Bounds from concavity in the spinless t–V model on a chain with triangles and five sites per cell at n = 4/5

Spinless fermions move on an infinite one-dimensional lattice with sites A, B, C, D and E in each cell. Each cell's bonds, with the far end's cell offset in brackets, are of four types:
  α: A–C, C–A(1)
  β: B–E, D–E
  γ: C–E
  δ: C–C(1)
Coordination numbers are 2 for A, 1 for B and D, 5 for C, and 3 for E.

  H = Σ_bonds [−t T_ij + V n_i n_j],

with T_ij = c†_i c_j + h.c. and n_i = c†_i c_i. Here t = 1 and V = 2. There are n = 4/5 fermions per site, or 4 per cell, and e is the ground-state energy per site. What do energy bounds at other values of V prove about w = ⟨∂H/∂V⟩ per site, in any ground state at V = 2?

Bounds on e and w are rounded outwards (lower ones down, upper ones up). Gaps come from the printed numbers.

Here w = 0.4⟨n_i n_j on α bonds⟩ + 0.4⟨n_i n_j on β bonds⟩ + 0.2⟨n_i n_j on γ bonds⟩ + 0.2⟨n_i n_j on δ bonds⟩, averaged over equivalent terms. The ground state at V = 2 is a trial state at any other V, so e(V) ≤ e(2) + (V − 2)w. A lower bound at a larger V therefore limits w from below, and one at a smaller V from above.

Lower bounds come from Anderson's argument. In a symmetry-averaged state equivalent terms have equal means, so one cell of H − μ Σ n_i has the same mean as any cluster operator h with the same total coefficient for each type of term. That mean is at least the lowest level of h over all particle numbers. The equivalent sites are B ~ D. The coefficients are optimized on the sites B0 C0 D0 E0 A1 C1, and then on C0 A1 B1 C1 D1 E1 A2 B2 C2 D2 E2 A3 C3, there with T_ij and n_i n_j allowed on further pairs, in 2 s a point. Sites are named by position, so B1 is site B of cell 1. Upper bounds are from matrix-product states of bond dimension up to 56. The gap between the two is given relative to the energy that the upper bound gains over uncorrelated sites, filled at random.

At V = 2, with sites numbered from 1 as listed, the coefficients on six sites, at μ = 6, round to
  h = −1.1 T_25 − 0.9 T_56 − 2(T_14 + T_34)/2 − T_24 − T_26 + 2.39 n_2 n_5 + 1.61 n_5 n_6 + 4(n_1 n_4 + n_3 n_4)/2 + 2 n_2 n_4 + 2 n_2 n_6 − 6 n_5 − 12(n_1 + n_3)/2 − 3.88 n_2 − 2.12 n_6 − 6 n_4.
With 0, 1, 2, … fermions the lowest levels are about 0.00, −7.63, −14.17, −19.53, −21.426, −21.424, −18.00. The proved minimum gives e ≥ [−21.4263 + 6 × 4]/5 ≥ 0.5147. A separate certificate, not shown, has less rounded coefficients, and its own minimum over all particle numbers gives 0.5148.

At V = 4, the coefficients on six sites, at μ = 10.93, round to
  h = −1.1 T_25 − 0.9 T_56 − 2(T_14 + T_34)/2 − T_24 − T_26 + 4.65 n_2 n_5 + 3.35 n_5 n_6 + 8(n_1 n_4 + n_3 n_4)/2 + 4 n_2 n_4 + 4 n_2 n_6 − 10.93 n_5 − 21.86(n_1 + n_3)/2 − 7.04 n_2 − 3.89 n_6 − 10.93 n_4.
The levels are about 0.00, −12.47, −23.70, −33.70, −36.885, −36.887, −30.65. The proved minimum gives e ≥ [−36.8873 + 10.93 × 4]/5 ≥ 1.3665. A separate certificate with less rounded coefficients gives 1.3668.

The table's other lower bounds, including all those on 13 sites, come from separate certificates that are not shown. Unless stated otherwise, what follows uses the better lower bound in each row.
V | lower bound, 6 sites | lower bound, 13 sites | upper bound | uncorrelated sites | gap
0 | −0.4400 | −0.4174 | – | – | –
0.5 | −0.1793 | −0.1472 | – | – | –
1 | 0.0621 | 0.0986 | 0.0998 | 0.7680 | 0.18%
1.5 | 0.2922 | 0.3301 | – | – | –
2 | 0.5148 | 0.5529 | 0.5543 | 1.5360 | 0.14%
3 | 0.9463 | 0.9830 | – | – | –
4 | 1.3668 | 1.4016 | 1.4033 | 3.0720 | 0.10%
6 | 2.1917 | 2.2233 | – | – | –
8 | 3.0062 | 3.0354 | – | – | –

The chords from V = 2 are:
  to 0: w ≤ (0.5543 + 0.4174)/2 ≤ 0.486
  to 0.5: w ≤ (0.5543 + 0.1472)/1.5 ≤ 0.468
  to 1: w ≤ (0.5543 − 0.0986) ≤ 0.456
  to 1.5: w ≤ (0.5543 − 0.3301)/0.5 ≤ 0.449
  to 3: w ≥ (0.9830 − 0.5543) ≥ 0.428
  to 4: w ≥ (1.4016 − 0.5543)/2 ≥ 0.423
  to 6: w ≥ (2.2233 − 0.5543)/4 ≥ 0.417
  to 8: w ≥ (3.0354 − 0.5543)/6 ≥ 0.413
So 0.428 ≤ w ≤ 0.449, from V = 3 and 1.5. The trial state has 0.439 (uncertified). With six sites the range is 0.409 to 0.490.

At V = 1 the best chords go to 1.5 and 0.5: w ≥ (0.3301 − 0.0998)/0.5 ≥ 0.460 and w ≤ (0.0998 + 0.1472)/0.5 ≤ 0.494, against 0.475 in the trial state.
At V = 4 the best chords go to 6 and 3: w ≥ (2.2233 − 1.4033)/2 ≥ 0.410 and w ≤ (1.4033 − 0.9830) ≤ 0.421, against 0.415 in the trial state.
Thus w falls by at least 0.039 from V = 1 to 4. Concavity also fills in the table: e(2.5) is at least the average of 0.5529 and 0.9830, so at least 0.7679, and at most 0.5543 + 0.5 × (0.449) ≤ 0.7788.